Testing second-order perturbation theory for a sextic potential in four dimensions

(a) A particle in four dimensions has H = −∇² + V with V = r⁶/4 − r⁴/10 + 4r² (ħ²/2m = 1). E₀ is its lowest energy with angular momentum ℓ = 1. Let C be the energy through second order in P = r⁶/4 − r⁴/10. First order is too high and the second-order term is negative, which suggests E₀ ≥ C. Prove or refute this.
(b) As in (a), with ℓ = 3.

Bounds are rounded outwards (lower ones down, upper ones up), and in the proof C is rounded towards E₀. Gaps and percentages come from the rounded numbers as printed.

(a) Writing ψ = rYf(r), with Y a spherical harmonic, makes f a radial function in 6 dimensions, with ∇²f = f″ + 5f′/r and weight r⁵.

Without P the state is φ = e^(−r²), at energy 12. Averaging over the normalized φ², ⟨rⁿ⁺²⟩/⟨rⁿ⟩ = (n + 6)/4, so ⟨r²⟩ = 3/2, ⟨r⁴⟩ = 3, ⟨r⁶⟩ = 15/2, ⟨r⁸⟩ = 45/2, ⟨r¹⁰⟩ = 315/4 and ⟨r¹²⟩ = 315. Then the first order is ⟨r⁶/4 − r⁴/10⟩ = 15/8 − 3/10 = 63/40. The correction gφ solves −∇²g + 4rg′ = −r⁶/4 + r⁴/10 + 63/40, and matching powers gives g = −r⁶/96 − 21r⁴/640 − 21r²/160. The second order is
  ⟨g(P − 63/40)⟩ = ⟨−r¹²/384 − 11r¹⁰/1536 − 189r⁸/6400 + 189r⁶/6400 + 1323r⁴/25600 + 1323r²/6400⟩ = −105/128 − 1155/2048 − 1701/2560 + 567/2560 + 3969/25600 + 3969/12800 = −69741/51200
so C = 12 + 63/40 − 69741/51200 < 12.213.

For real W(r), integrating ‖f′ + Wf‖² by parts gives H = A†A + U, with A = d/dr + W and U = V + div W − W², where div W = W′ + 5W/r (it is enough to treat f that vanish near r = 0). As A†A ≥ 0, E₀ ≥ inf U, and a number lies under U if the difference can be written with no negative term. With W = ar, U = r⁶/4 − r⁴/10 + (4 − a²)r² + 6a, and inf U is largest near a = 2.25. For W = 7r/3,
  div W = 14 and W² = 49r²/9
  U = r⁶/4 − r⁴/10 − 13r²/9 + 14
  U − 62/5 = r⁶/4 − r⁴/10 − 13r²/9 + 8/5 = (1/4)r²(r² − 5/3)² + (11/15)(r² − 35/24)² + 349/8640 ≥ 0
so E₀ ≥ 62/5 = 12.4. That exceeds C, so the claim is true here.

Upper bound. The mean energy of any trial state is at least E₀. The state f = e^(−ar²/2) has ⟨rⁿ⁺²⟩/⟨rⁿ⟩ = (n + 6)/(2a), and kinetic energy 3a. So ⟨H⟩ = 3a + 15/a³ − 6/(5a²) + 12/a, which has a minimum near a = 2.47, and a = 5/2 gives E₀ ≤ 15/2 + 24/25 − 24/125 + 24/5 = 3267/250 = 13.068.

A more flexible state does better. Take f = (1 + r²/2)φ with φ = e^(−3r²/2), so that f′/φ = −3r³/2 − 2r. Averaging over the normalized φ², ⟨rⁿ⁺²⟩/⟨rⁿ⟩ = (n + 6)/6, so ⟨r²⟩ = 1, ⟨r⁴⟩ = 4/3, ⟨r⁶⟩ = 20/9, ⟨r⁸⟩ = 40/9 and ⟨r¹⁰⟩ = 280/27. Then
  norm = ⟨r⁴/4 + r² + 1⟩ = 1/3 + 1 + 1 = 7/3
  kinetic = ⟨9r⁶/4 + 6r⁴ + 4r²⟩ = 5 + 8 + 4 = 17
  potential = ⟨r¹⁰/16 + 9r⁸/40 + 23r⁶/20 + 39r⁴/10 + 4r²⟩ = 35/54 + 1 + 23/9 + 26/5 + 4 = 3619/270
and E₀ ≤ (17 + 3619/270)/(7/3) = 8209/630 < 13.031.

So 12.400 ≤ E₀ ≤ 13.031, a gap of 4.8% of the height above the bottom of the well. Numerically (uncertified) E₀ ≈ 13.0187. On the same scale the lower bound misses it by 4.8%, and the upper bounds 13.068 and 13.031 by 0.38% and 0.094%. C ≈ 12.2129 lies below the numerical E₀ by 6.2% of that scale.

(b) Writing ψ = r³Yf(r), with Y a spherical harmonic, makes f a radial function in 10 dimensions, with ∇²f = f″ + 9f′/r and weight r⁹.

Without P the state is φ = e^(−r²), at energy 20. Averaging over the normalized φ², ⟨rⁿ⁺²⟩/⟨rⁿ⟩ = (n + 10)/4, so ⟨r²⟩ = 5/2, ⟨r⁴⟩ = 15/2, ⟨r⁶⟩ = 105/4, ⟨r⁸⟩ = 105, ⟨r¹⁰⟩ = 945/2 and ⟨r¹²⟩ = 4725/2. Then the first order is ⟨r⁶/4 − r⁴/10⟩ = 105/16 − 3/4 = 93/16. The correction gφ solves −∇²g + 4rg′ = −r⁶/4 + r⁴/10 + 93/16, and matching powers gives g = −r⁶/96 − 31r⁴/640 − 93r²/320. The second order is
  ⟨g(P − 93/16)⟩ = ⟨−r¹²/384 − 17r¹⁰/1536 − 217r⁸/3200 + 1147r⁶/12800 + 2883r⁴/10240 + 8649r²/5120⟩ = −1575/256 − 5355/1024 − 4557/640 + 24087/10240 + 8649/4096 + 8649/2048 = −40203/4096
so C = 20 + 93/16 − 40203/4096 = 65525/4096 < 15.998.

For real W(r), integrating ‖f′ + Wf‖² by parts gives H = A†A + U, with A = d/dr + W and U = V + div W − W², where div W = W′ + 9W/r (it is enough to treat f that vanish near r = 0). With W = ar, U = r⁶/4 − r⁴/10 + (4 − a²)r² + 10a, and inf U is largest near a = 2.55. For W = 5r/2,
  div W = 25 and W² = 25r²/4
  U = r⁶/4 − r⁴/10 − 9r²/4 + 25
  U − 87/4 = r⁶/4 − r⁴/10 − 9r²/4 + 13/4 = (r² − 2)²(r²/4 + 13/16) + 7r⁴/80 ≥ 0
so E₀ ≥ 87/4 = 21.75. That exceeds C, so the claim is true here.

Upper bound. The state f = e^(−ar²/2) has ⟨rⁿ⁺²⟩/⟨rⁿ⟩ = (n + 10)/(2a), and kinetic energy 5a. So ⟨H⟩ = 5a + 105/(2a³) − 3/a² + 20/a, which has a minimum near a = 2.77, and a = 8/3 gives E₀ ≤ 40/3 + 2835/1024 − 27/64 + 15/2 = 71209/3072 < 23.181.

A more flexible state does better. Take f = (1 + 7r²/6)φ with φ = e^(−7r²/4), so that f′/φ = −49r³/12 − 7r/6. Averaging over the normalized φ², ⟨rⁿ⁺²⟩/⟨rⁿ⟩ = (n + 10)/7, so ⟨r²⟩ = 10/7, ⟨r⁴⟩ = 120/49, ⟨r⁶⟩ = 240/49, ⟨r⁸⟩ = 3840/343 and ⟨r¹⁰⟩ = 69120/2401. Then
  norm = ⟨49r⁴/36 + 7r²/3 + 1⟩ = 10/3 + 10/3 + 1 = 23/3
  kinetic = ⟨2401r⁶/144 + 343r⁴/36 + 49r²/36⟩ = 245/3 + 70/3 + 35/18 = 1925/18
  potential = ⟨49r¹⁰/144 + 161r⁸/360 + 983r⁶/180 + 277r⁴/30 + 4r²⟩ = 480/49 + 736/147 + 3932/147 + 1108/49 + 40/7 = 3424/49
and E₀ ≤ (1925/18 + 3424/49)/(23/3) = 155957/6762 < 23.064.

So 21.750 ≤ E₀ ≤ 23.064, a gap of 5.7% of the height above the bottom of the well. Numerically (uncertified) E₀ ≈ 23.0411. On the same scale the lower bound misses it by 5.6%, and the upper bounds 23.181 and 23.064 by 0.61% and 0.099%. C ≈ 15.9973 lies below the numerical E₀ by 31% of that scale.